A particle in a convex hexagon

The vertices are A(0, 0), B(6, 1), C(9, 3), D(6, 6), E(4, 7) and F(0, 2). Bound the lowest eigenvalue λ of the continuum −∇² with hard walls.

Bounds are rounded outwards (lower ones down, upper ones up), and mean energies are rounded up. Gaps and errors come from the printed bounds.

Each side has a linear function d that vanishes on it, and a point's distance from it is d/|∇d|.

side | function | length | value at (4, 3) | length/distance
AB | d₁ = 6y − x | √37 | 14 | 37/14
BC | d₂ = 3y + 9 − 2x | √13 | 10 | 13/10
CD | d₃ = 12 − x − y | 3√2 | 5 | 6/5
DE | d₄ = 18 − x − 2y | √5 | 8 | 5/8
EF | d₅ = 5x + 8 − 4y | √41 | 16 | 41/16
FA | d₆ = x | 2 | 4 | 1/2

The area is S = 35.5, the perimeter P = 24.570, and the last column adds up to Q = 8.8304. As 9d₁ + 26d₃ + 7d₅ = 368, the inradius is R ≤ 368/(9√37 + 26√2 + 7√41) ≤ 2.700. With j = 2.4048255… the first zero of J₀, the classical inequalities for convex regions give:

name | inequality | bound
Hersch | λ ≥ (π/2R)² | 0.3384
Makai | λ ≥ (πP/4S)² | 0.2954
Faber–Krahn | λ ≥ πj²/S | 0.5117
Pólya–Szegő | λ ≤ j²Q/2S | 0.7193
Pólya | λ ≤ (πP/2S)² | 1.182

Next, |∇ψ|² = (7/9)(∂yψ)² + (2/27)(3∂xψ − ∂yψ)² + (1/27)(3∂xψ + 2∂yψ)². The longest chords in these directions are (19/3)×(0, 1) (between E and (4, 2/3)), (41/19)×(3, −1) (between C and (48/19, 98/19)) and (12/5)×(3, 2) (between A and (36/5, 24/5)). On a chord t×v, the squared derivative along v costs at least π²/t², so λ ≥ π²(7/361 + 722/45387 + 25/3888) ≥ 0.4118.

Barta's bound is the infimum of −∇²φ/φ for a positive φ. With φ = d₁ d₃ d₅^0.9 d₆^0.1 that ratio is

3.69/d₅² + 0.09/d₆² + 10/(d₁d₃) + 52.2/(d₁d₅) + 0.2/(d₁d₆) + 1.8/(d₃d₅) + 0.2/(d₃d₆) − 0.9/(d₅d₆).

Exact Bernstein coefficients on 15 triangles show it to be at least 0.386. At (4.6, 3.8), where d = (18.2, 11.2, 3.6, 5.8, 15.8, 4.6), it is 0.3869. This bound is below Faber–Krahn's.

Crouzeix–Raviart elements prove λ₂ ≥ 1.24, so Temple's bound is mean − variance/(1.24 − mean). The trial states are d₁d₂d₃d₄d₅d₆ times a polynomial. The mean energy and variance below belong to the polynomial that is best for Temple, and Rayleigh's upper bound has its own.

degree | terms | mean | variance | Temple | Rayleigh | gap/Rayleigh | time
0 | 1 | 0.6555 | 0.1842 | 0.3403 | 0.6555 | 48% | 10 ms
1 | 3 | 0.6911 | 0.17827 | 0.3663 | 0.6359 | 42% | 10 ms
2 | 6 | 0.7131 | 0.16546 | 0.3990 | 0.6285 | 37% | 10 ms
4 | 15 | 0.7631 | 0.13456 | 0.4809 | 0.6165 | 22% | 20 ms
6 | 28 | 0.78356 | 0.12391 | 0.5120 | 0.6132 | 17% | 40 ms
8 | 45 | 0.7889 | 0.11654 | 0.5305 | 0.6120 | 13% | 70 ms

Lehmann–Goerisch with 881 quintic finite-element functions gives 0.6106970 ≤ λ ≤ 0.6106973. Measured from the latter, Temple's error at degree 8 is about 62 times Rayleigh's. At D, with 161.6°, ψ grows as r^1.11, but these polynomials as r².